Local energies of the spin-(1, ½) XXZ comb with single-ion anisotropy

Each cell n ∈ ℤ has spins aₙ and bₙ of lengths 1 and ½ (ħ = 1), and

H = Σₙ [aˣₙaˣₙ₊₁ + aʸₙaʸₙ₊₁ + 2 aᶻₙaᶻₙ₊₁ + 1.5 (aˣₙbˣₙ + aʸₙbʸₙ) + 3 aᶻₙbᶻₙ + (aᶻₙ)²].

Bound the ground-state energy per cell, e, by Barta's inequality with Jastrow functions.

Bounds are rounded outwards (lower ones down, upper ones and ⟨H⟩ up), but values after ≈ are rounded to the nearest. Gaps come from the printed bounds.

Turning a₁, b₂, a₃, b₄, … by π about z leaves no positive off-diagonal element. The ground state is then nonnegative, so for any ψ > 0, e is an average of the local energy Hψ/ψ per cell over configurations, and at least its minimum. For spins of length s and z component m, put ψ = φ Π √binomial(2s, s + m). A step from m to m ± 1 then contributes s ∓ m in place of a square root. A pattern lists the sites in the order a₁, b₁, a₂, … and repeats. In patterns, +, 0 and − are m = 1, 0 and −1.

For φ = 1 the local energy is 4.5 on +↑, 0 on +↓, −1.75 on 0↑, 2.25 on +↑+↓, −3.75 on +↑−↑, −2.375 on +↓0↑ and −6 on +↓−↑, and a search of all patterns finds nothing lower than −6.

For φ = Πₙ u^((aᶻₙ)²), lowering aᶻₙ and raising aᶻₙ₊₁ multiplies φ by u^(−2aᶻₙ + 2aᶻₙ₊₁ + 2); lowering aᶻₙ and raising bᶻₙ, by u^(−2aᶻₙ + 1) (with the values before the move).

pattern | local energy | at u = 5/3
+↑ | 4.5 | 4.5000
+↓ | 1.5 − 1.5u⁻¹ | 0.6000
0↑ | −0.75u − u² | −4.0278
+↑+↓ | 3 − 0.75u⁻¹ | 2.5500
+↓0↑ | −1.25 − 0.75u⁻¹ − 0.375u | −2.3250
+↓−↑ | −2.5 − 2u⁻² − 1.5u⁻¹ | −4.1200

Each piece of the local energy depends on at most three consecutive spins, so a configuration is a path through overlapping words, and the lowest is a cycle. The table shows a few, including the lowest from a search of them all, the pattern +↓−↑, so e ≥ −4.12.

For φ = Πₙ u^((aᶻₙ)²) v^(2 aᶻₙbᶻₙ) w^(2 bᶻₙaᶻₙ₊₁), lowering aᶻₙ and raising aᶻₙ₊₁ multiplies φ by u^(−2aᶻₙ + 2aᶻₙ₊₁ + 2) v^(−2bᶻₙ + 2bᶻₙ₊₁) w^(−2bᶻₙ₋₁ + 2bᶻₙ); lowering aᶻₙ and raising bᶻₙ, by u^(−2aᶻₙ + 1) v^(2aᶻₙ − 1) w^(−2bᶻₙ₋₁ + 2aᶻₙ₊₁).

pattern | local energy | at u = 5/4, v = 4/5, w = 4/3
+↑ | 4.5 | 4.5000
+↓ | 1.5 − 1.5u⁻¹vw³ | −0.7756
0↑ | −0.75uv⁻¹w − u² | −3.1250
+↑+↓ | 3 − 0.75u⁻¹vw | 2.3600
+↑−↓ | 0.5 − 2u⁻²v⁻²w² | −3.0556
+↓0↓ | −1.25 − 0.75u⁻¹vw − 0.375uv⁻¹w³ | −3.2789
+↓−↑ | −2.5 − 2u⁻²v²w⁻² − 1.5u⁻¹vw⁻³ | −3.3658
0↑0↓ | −0.75uv⁻¹w⁻¹ − 0.5(u²v⁻²w² + u²v²w⁻²) | −3.3303

With words of five spins, the search finds no cycle below the pattern +↓−↑, so e ≥ −3.3658.

For φ = Πₙ u^((aᶻₙ)²) v^(2 aᶻₙbᶻₙ) w^(aᶻₙaᶻₙ₊₁), lowering aᶻₙ and raising aᶻₙ₊₁ multiplies φ by u^(−2aᶻₙ + 2aᶻₙ₊₁ + 2) v^(−2bᶻₙ + 2bᶻₙ₊₁) w^(−aᶻₙ₋₁ + aᶻₙ − aᶻₙ₊₁ + aᶻₙ₊₂ − 1); lowering aᶻₙ and raising bᶻₙ, by u^(−2aᶻₙ + 1) v^(2aᶻₙ − 1) w^(−aᶻₙ₋₁ − aᶻₙ₊₁).

pattern | local energy | at u = 8/9, v = 2/3, w = 5/9
+↑ | 4.5 | 4.5000
+↓ | 1.5 − 1.5u⁻¹vw⁻² | −2.1450
0↑ | −0.75uv⁻¹ − u²w⁻¹ | −2.4222
+↑+↓ | 3 − 0.75u⁻¹vw⁻² | 1.1775
+↓0↓ | −0.25 − 0.75u⁻¹v − w − 0.375uv⁻¹w⁻² | −2.9881
+↓−↑ | −2.5 − 2u⁻²v²w³ − 1.5u⁻¹vw² | −3.0401
0↑0↓ | −0.75uv⁻¹ − 0.5(u²v⁻²w⁻¹ + u²v²w⁻¹) | −2.9160
+↑+↑−↓−↓ | 2.5 − u⁻²v⁻²w⁻¹ | −2.6258

With words of seven spins, the search finds no cycle below the pattern +↓−↑, so e ≥ −985/324 ≈ −3.0401.

A matrix-product state of bond dimension 32 gives e ≤ −2.904. Each row below optimizes one factor for every product of z components of its type and of even degree. Distances count places in the order above. The factors printed above were simplified, so a row of the same type can do better. A gap is the distance to −2.904 as a fraction of that bound's depth below the infinite-temperature energy of 2/3.

products | factors | e ≥ | gap | some lowest patterns | ⟨H⟩ in ψ | time
one site | 1 | −4.097 | 33% | 0↑, +↓−↑ | −0.690 | 0.01 s
pairs, distance ≤ 1 | 3 | −3.342 | 12% | +↑−↓, +↓−↑, 0↑0↓ | −1.485 | 0.01 s
pairs, distance ≤ 2 | 5 | −3.023 | 3.3% | +↓−↑, 0↑0↓, 0↑−↑ | −2.374 | 0.03 s
pairs, distance ≤ 3 | 7 | −2.995 | 2.5% | +↓−↑, 0↑0↓, +↑+↑−↓−↓ | −2.424 | 0.05 s
pairs, distance ≤ 4 | 9 | −2.989 | 2.4% | +↓−↑, 0↑0↓, +↑−↓−↑+↓ | −2.383 | 0.3 s
degree ≤ 4, distance ≤ 2 | 9 | −3.007 | 2.9% | +↓−↑, 0↑0↓, 0↑−↑ | −2.468 | 0.05 s
degree ≤ 4, distance ≤ 3 | 19 | −2.962 | 1.6% | +↓0↓, +↓−↑, 0↑0↓ | −2.520 | 0.3 s

So local energies and that state give −2.962 ≤ e ≤ −2.904. The lower bound comes from the optimized factors of the row “degree ≤ 4, distance ≤ 3”, by a separate certificate that is not printed. For comparison, locally translation-invariant density matrices on seven spins give e ≥ −2.932 (0.4 s), a gap of 0.028, which is 2.1 times narrower than the 0.058 of local energies. Altogether, with those density matrices, −2.932 ≤ e ≤ −2.904.